Three bosons around a charge 10 in a plasma of screening length 5

In atomic units and in the continuum, three bosons around a fixed nucleus have H = Σ (pᵢ²/2 − 10y(rᵢ)) + Σ y(rᵢⱼ), with y = e^(−0.2r)/r and three pairs. Bound the lowest energy E.

Final and intermediate bounds are rounded outwards (lower ones down, upper ones up). Gaps come from the printed bounds.

1. Hulthén's potential. The s levels of Hulthén's −10δ/(e^(δr) − 1) are −(10/k − kδ/2)₊²/2, for k = 1, 2, …. The same formula with k > ℓ bounds the others, as lowering the centrifugal 1/r² to δ²/(4 sinh²(δr/2)) keeps it solvable. With δ = 0.2 that potential lies below −10y, so without repulsion E ≥ −3·9.9²/2 ≥ −147.02.
δ = 0.4 fits better: with x = 0.2r, y exceeds δ/(e^(δr) − 1) by 0.2e^(−x)(1/x − 1/sinh x) ≤ 0.2x·e^(−x)/6 < 0.2/16. That costs at most 0.125 a particle, and E ≥ −3·(9.8²/2 + 0.125) ≥ −144.44.

2. Bazley's projection. That potential's ground state is (e^(−9.8r) − e^(−10.2r))/r, at −48.02, and everything else lies at least 37.44 higher. In it
⟨e^(0.2r)⟩ = (1/19.4 − 2/19.8 + 1/20.2)/(1/19.6 − 2/20 + 1/20.4) ≤ 1.031,
⟨r·e^(0.2r)⟩ = (1/19.4² − 2/19.8² + 1/20.2²)/(1/19.6 − 2/20 + 1/20.4) ≤ 0.1562.
As 1/y(r₁₂) ≤ (r₁ + r₂)e^(0.2(r₁ + r₂)), Cauchy–Schwarz makes y(r₁₂) at least 1/(2·1.031·0.1562) ≥ 3.104 times the projector on two such orbitals. With n particles in the orbital, the extra energy is at least 3·3.104 (n = 3), 3.104 + 37.44 (n = 2), 2·37.44 (n = 1) or 3·37.44 (n = 0). So E ≥ −144.44 + 3·3.104 ≥ −135.13.

3. Trial states. In e^(−10r), ⟨y(r)⟩ = 4·10³/20.2² ≥ 9.80296. The distance u = r₁₂ has the density (500u² + 10000u³ + 200000u⁴/3)e^(−20u), so ⟨y(r₁₂)⟩ = 10³/(2·20.2²) + 2·10⁴/20.2³ + 4·10⁵/20.2⁴ ≤ 6.0543. Hence E ≤ 3·(10²/2 − 10·9.80296) + 3·6.0543 ≤ −125.92.
In e^(−9.4r), ⟨y(r)⟩ = 4·9.4³/19² ≥ 9.20314 and ⟨y(r₁₂)⟩ = 9.4³/(2·19²) + 2·9.4⁴/19³ + 4·9.4⁵/19⁴ ≤ 5.6796. Hence E ≤ 3·(9.4²/2 − 10·9.20314) + 3·5.6796 ≤ −126.51.

Result: −135.13 ≤ E ≤ −126.51. Relative to the trial state's total binding, 126.51, the gaps are 16.2% (δ = 0.2), 14.2% (δ = 0.4) and 6.8% (Bazley). With one particle fewer the energy is at least −2·(48.02 + 0.125) + 3.104 ≥ −93.19, so the last one is bound by at least 33.32.

Second case. Three bosons around a fixed nucleus have H = Σ (pᵢ²/2 − 10y(rᵢ)) + Σ y(rᵢⱼ), with y = e^(−0.5r)/r and three pairs.

1. Hulthén's potential. With δ = 0.5 that potential lies below −10y, so without repulsion E ≥ −3·9.75²/2 = −4563/32 ≥ −142.60.
δ = 1 fits better: with x = 0.5r, y exceeds δ/(e^(δr) − 1) by 0.5e^(−x)(1/x − 1/sinh x) ≤ 0.5x·e^(−x)/6 < 0.5/16. That costs at most 0.313 a particle, and E ≥ −3·(9.5²/2 + 0.313) ≥ −136.32.

2. Bazley's projection. That potential's ground state is (e^(−9.5r) − e^(−10.5r))/r, at −45.125, and everything else lies at least 37.125 higher. In it
⟨e^(0.5r)⟩ = (1/18.5 − 2/19.5 + 1/20.5)/(1/19 − 2/20 + 1/21) ≤ 1.080,
⟨r·e^(0.5r)⟩ = (1/18.5² − 2/19.5² + 1/20.5²)/(1/19 − 2/20 + 1/21) ≤ 0.1663.
As 1/y(r₁₂) ≤ (r₁ + r₂)e^(0.5(r₁ + r₂)), Cauchy–Schwarz makes y(r₁₂) at least 1/(2·1.080·0.1663) ≥ 2.783 times the projector on two such orbitals. With n particles in the orbital, the extra energy is at least 3·2.783 (n = 3), 2.783 + 37.125 (n = 2), 2·37.125 (n = 1) or 3·37.125 (n = 0). So E ≥ −136.32 + 3·2.783 ≥ −127.98.

3. Trial states. In e^(−10r), ⟨y(r)⟩ = 4·10³/20.5² ≥ 9.51814. The distance u = r₁₂ has the density (500u² + 10000u³ + 200000u⁴/3)e^(−20u), so ⟨y(r₁₂)⟩ = 10³/(2·20.5²) + 2·10⁴/20.5³ + 4·10⁵/20.5⁴ ≤ 5.7762. Hence E ≤ 3·(10²/2 − 10·9.51814) + 3·5.7762 ≤ −118.21.
In e^(−9.4r), ⟨y(r)⟩ = 4·9.4³/19.3² ≥ 8.91926 and ⟨y(r₁₂)⟩ = 9.4³/(2·19.3²) + 2·9.4⁴/19.3³ + 4·9.4⁵/19.3⁴ ≤ 5.4028. Hence E ≤ 3·(9.4²/2 − 10·8.91926) + 3·5.4028 ≤ −118.82.

Result: −127.98 ≤ E ≤ −118.82. Relative to the trial state's total binding, 118.82, the gaps are 20.0% (δ = 0.5), 14.7% (δ = 1) and 7.7% (Bazley). With one particle fewer the energy is at least −2·(45.125 + 0.313) + 2.783 ≥ −88.10, so the last one is bound by at least 30.72.

Third case. Three bosons around a fixed nucleus have H = Σ (pᵢ²/2 − 10y(rᵢ)) + Σ y(rᵢⱼ), with y = e^(−r)/r and three pairs.

1. Hulthén's potential. With δ = 1 that potential lies below −10y, so without repulsion E ≥ −3·9.5²/2 = −1083/8 ≥ −135.38.
δ = 2 fits better: with x = r, y exceeds δ/(e^(δr) − 1) by e^(−x)(1/x − 1/sinh x) ≤ x·e^(−x)/6 < 1/16. That costs at most 0.625 a particle, and E ≥ −3·(9²/2 + 0.625) = −987/8 ≥ −123.38.

2. Bazley's projection. That potential's ground state is (e^(−9r) − e^(−11r))/r, at −40.5, and everything else lies at least 36 higher. In it
⟨e^(r)⟩ = (1/17 − 2/19 + 1/21)/(1/18 − 2/20 + 1/22) ≤ 1.168,
⟨r·e^(r)⟩ = (1/17² − 2/19² + 1/21²)/(1/18 − 2/20 + 1/22) ≤ 0.1858.
As 1/y(r₁₂) ≤ (r₁ + r₂)e^((r₁ + r₂)), Cauchy–Schwarz makes y(r₁₂) at least 1/(2·1.168·0.1858) ≥ 2.303 times the projector on two such orbitals. With n particles in the orbital, the extra energy is at least 3·2.303 (n = 3), 2.303 + 36 (n = 2), 2·36 (n = 1) or 3·36 (n = 0). So E ≥ −123.38 + 3·2.303 ≥ −116.48.

3. Trial states. In e^(−10r), ⟨y(r)⟩ = 4·10³/21² ≥ 9.07029. The distance u = r₁₂ has the density (500u² + 10000u³ + 200000u⁴/3)e^(−20u), so ⟨y(r₁₂)⟩ = 10³/(2·21²) + 2·10⁴/21³ + 4·10⁵/21⁴ ≤ 5.3502. Hence E ≤ 3·(10²/2 − 10·9.07029) + 3·5.3502 ≤ −106.05.
In e^(−9.3r), ⟨y(r)⟩ = 4·9.3³/19.6² ≥ 8.37522 and ⟨y(r₁₂)⟩ = 9.3³/(2·19.6²) + 2·9.3⁴/19.6³ + 4·9.3⁵/19.6⁴ ≤ 4.9195. Hence E ≤ 3·(9.3²/2 − 10·8.37522) + 3·4.9195 ≤ −106.76.

Result: −116.48 ≤ E ≤ −106.76. Relative to the trial state's total binding, 106.76, the gaps are 26.8% (δ = 1), 15.6% (δ = 2) and 9.1% (Bazley). With one particle fewer the energy is at least −2·(40.5 + 0.625) + 2.303 ≥ −79.95, so the last one is bound by at least 26.81.